Energy bounds for the spin-1 Heisenberg chain with bonds from the substitution A → ABAB, B → A

An infinite chain has spins Sₙ of length 1 (ħ = 1). A bond of type A adds Sₙ·Sₙ₊₁ to H, and one of type B adds 0.25 Sₙ·Sₙ₊₁. The letters are those of the infinite word that A → ABAB, B → A generates. Bound the ground-state energy per site, e.

Bounds are rounded outwards (lower ones down, upper ones up). Gaps come from the printed bounds.

The word begins ABABAABABAABABABABAABABA. The letter counts transform by [[2, 1], [2, 0]], with leading eigenvalue 1 + √3, so A and B have frequencies √3/3 and (3 − √3)/3. Counting longer words in the substituted ones gives theirs likewise. Share each term equally among the windows of three spins that hold it. H is the sum of the windows' operators, so e is at least the mean of their lowest levels.

bonds | frequency | operator | lowest level
AA | (−3 + 2√3)/3 | 0.5 S₁·S₂ + 0.5 S₂·S₃ | −1.5
AB | (3 − √3)/3 | 0.5 S₁·S₂ + 0.125 S₂·S₃ | −1.04373
BA | (3 − √3)/3 | 0.125 S₁·S₂ + 0.5 S₂·S₃ | −1.04373

So e ≥ −1.1144.

On four spins equal shares give −1.1265. Shares may depend on the word, if they still add up along the chain. These optimized and rounded ones do better:

bonds | frequency | operator | lowest level
AAB | (−3 + 2√3)/3 | 0.4 S₁·S₂ + 0.6 S₂·S₃ + 0.15 S₃·S₄ | −1.7259
ABA | (3 − √3)/3 | 0 | 0
BAA | (−3 + 2√3)/3 | 0.1 S₁·S₂ + 0.6 S₂·S₃ + 0.4 S₃·S₄ | −1.6538
BAB | 2 − √3 | 0.1 S₁·S₂ + S₂·S₃ + 0.15 S₃·S₄ | −2.0875

So e ≥ −1.0822.

On five spins equal shares give −1.0857. These optimized and rounded ones do better:

bonds | frequency | operator | lowest level
AABA | (−3 + 2√3)/3 | 0.4 S₁·S₂ + 0.5 S₂·S₃ + 0.15 S₃·S₄ + 0.1 S₄·S₅ | −1.6798
ABAA | (−3 + 2√3)/3 | 0.1 S₁·S₂ + 0.1 S₂·S₃ + 0.5 S₃·S₄ + 0.4 S₄·S₅ | −1.6208
ABAB | 2 − √3 | 0.1 S₁·S₂ + 0.05 S₂·S₃ + 0.4 S₃·S₄ + 0.05 S₄·S₅ | −1.0165
BAAB | (−3 + 2√3)/3 | 0 | 0
BABA | 2 − √3 | 0.05 S₁·S₂ + 0.4 S₂·S₃ + 0.1 S₃·S₄ + 0.1 S₄·S₅ | −1.0403

So e ≥ −1.0618.

From above, cut the chain into blocks in symmetrized ground states, so that cut bonds average to zero. For example, open blocks have ground energies −2.000 for A, −0.500 for B, −3.387 for AAB, −4.044 for ABA and −2.323 for BAB. Optimized cuts give e ≤ −0.845 for blocks of up to 2 spins, −1.002 for 4, −1.012 for 6, −1.022 for 8 and −1.024 for 10. With up to six, the main blocks are ABAA (49% of the spins), AABA (28%) and ABABA (17%). After 7 substitutions A and B become blocks of 1552 and 568 spins that tile the chain with the frequencies of A and B. On them, matrix-product states of bond dimension 16 have energies of at most −1603.04 and −585.71, so the mean energy over the mean length gives e ≤ −1.0325.

In the optimized lower bounds below, each window may pass to the next any operator on their common spins, which can beat the shares printed above. A gap is the distance to −1.0325, as a fraction of |e| ≈ 1.0325.

spins | words | equal shares | gap | optimized | gap | time
3 | 3 | −1.1144 | 7.9% | −1.1144 | 7.9% | 0.1 s
4 | 4 | −1.1265 | 9.1% | −1.082 | 4.8% | 0.2 s
5 | 5 | −1.0857 | 5.2% | −1.061 | 2.8% | 0.7 s
6 | 6 | −1.087 | 5.3% | −1.0420 | 0.92% | 3 s

Hence −1.0420 ≤ e ≤ −1.0325. The lower bound comes from the optimized windows of six spins in this table, by a separate certificate that is not printed.